Quantum bond vibrations in a C₁₂H₁₀⁺ skeleton with one six-membered ring and one seven-membered ring

In a Su–Schrieffer–Heeger model without Coulomb terms, 11 π electrons in all, each of spin ½, move on 12 carbon atoms, bonded along 1–2–3–4–5–6–7–2, 4–12–11–10–9–8–5. The one-electron matrix h has −t on each of the 13 bonds, and each t is the coordinate of its own untruncated oscillator, with the potential (t − 1)²/κ and the quantum ω. In units of an unstrained bond's hopping, κ = 0.8 and ω = 0.2. Enclose the ground energy E, counted from the free oscillators' zero-point energy.

Bounds are rounded outwards (lower ones down, upper ones up), and both terms of a bond's energy are rounded so as to lower it. The tables' gaps come from the printed numbers.

At t = 1, det(x + h) = x¹² − 13x¹⁰ + 61x⁸ − 128x⁶ − 2x⁵ + 118x⁴ + 8x³ − 38x² − 6x + 1. The occupied Hückel levels are −2.322, −1.787, −1.433, −1.300, −0.850, −0.103, the last singly, which give −15.487. A Lewis structure that doubles 1–2, 3–4, 5–8, 6–7, 9–10, at t = 1.8, gives E ≤ −5·2.8 = −14.

At any geometry the electrons' energy is at least −tr|X| − μ, with X = h − μ, and tr|X| ≤ tr(A + XA⁻¹X)/2 for every matrix A > 0. That is quadratic in the t's, so H lies above a set of softened harmonic oscillators. For μ = 0 and a diagonal A, each atom adds −A/2. A bond gains −ct², with c the mean of 1/A on its two atoms, and its ground energy is −c/(1 − κc) + (ω/2)(√(1 − κc) − 1).
A = 2.3, as in McClelland's bound, gives E ≥ −12·1.15 − 13(0.6667 + 0.0193) = −22.718. Better, take A = 1.7 on the one atom with one bond, 2.2 on the eight atoms with two bonds and 2.6 on the three atoms with three bonds:
one bond of type 1–3: c = 215/442, 1 − κc = 135/221, energy −0.7963 − 0.0219
five bonds of type 2–2: c = 5/11, 1 − κc = 7/11, energy −0.7143 − 0.0203
six bonds of type 2–3: c = 60/143, 1 − κc = 95/143, energy −0.6316 − 0.0185
one bond of type 3–3: c = 5/13, 1 − κc = 9/13, energy −0.5556 − 0.0168
So E ≥ −(1·1.7 + 8·2.2 + 3·2.6)/2 − 1·0.8182 − 5·0.7346 − 6·0.6501 − 1·0.5724 = −22.5142.

From above, relaxing the bonds to t = 1 + κp, with p the bond order, moves the levels to −3.37, −2.66, −2.15, −1.88, −1.37, −0.21, at an elastic cost of 3.813. From the unrounded levels, that determinant gives E ≤ −19.274, and mixing in states with one phonon and one electron–hole pair gives E ≤ −19.369 (20 ms). The tables give upper minus lower bound relative to the upper bound's gain over Hückel, here 3.882. The choice A = |X|, with μ at the Fermi level, makes the inequality exact at one geometry, but here μ lies on the half-filled level, so |X| is singular. The first two rows are worked above, and the last bound is a separate certificate with a full matrix A.
A | E ≥ | gap
a number | −22.718 | 86%
by number of bonds | −22.5142 | 81%
optimized (40 ms) | −19.929 | 14%

The optimized A leaves frequencies of 0.28, 0.51, 0.54, 0.57, 0.62, 0.67, 0.71, 0.72, 0.76, 0.79, 0.79, 0.81, 0.83 times ω. Against the determinant it loses 0.655, 33% of that in the potential's minimum and 67% in zero-point energy, while the phonon admixture gains 0.095. Uncertified:
bonds | relaxed t | mean t in the lower bound
1–2 | 1.57 | 1.56
2–3 | 1.41 | 1.40
2–7 | 1.34 | 1.34
3–4 | 1.52 | 1.49
4–5 | 1.37 | 1.37
4–12 | 1.39 | 1.40
5–6 | 1.38 | 1.39
5–8 | 1.49 | 1.46
6–7 | 1.65 | 1.63
8–9 | 1.50 | 1.51
9–10 | 1.53 | 1.51
10–11 | 1.46 | 1.47
11–12 | 1.58 | 1.56

one change | range of relaxed t | E ≥, optimized A | E ≤ | gap
ω = 0.03 | as above | −19.532 | −19.290 | 6.4%
ω = 0.3 | as above | −20.142 | −19.409 | 19%
ω = 0.5 | as above | −20.537 | −19.482 | 26%
ω = 1 | as above | −21.428 | −19.626 | 44%
κ = 0.1 | 1.05 to 1.08 | −16.105 | −15.974 | 27%
κ = 0.2 | 1.09 to 1.16 | −16.668 | −16.460 | 21%
κ = 0.3 | 1.14 to 1.24 | −17.221 | −16.946 | 19%
κ = 1.2 | 1.47 to 2.00 | −22.075 | −21.309 | 13%
κ = 1.5 | 1.55 to 2.27 | −23.686 | −22.769 | 13%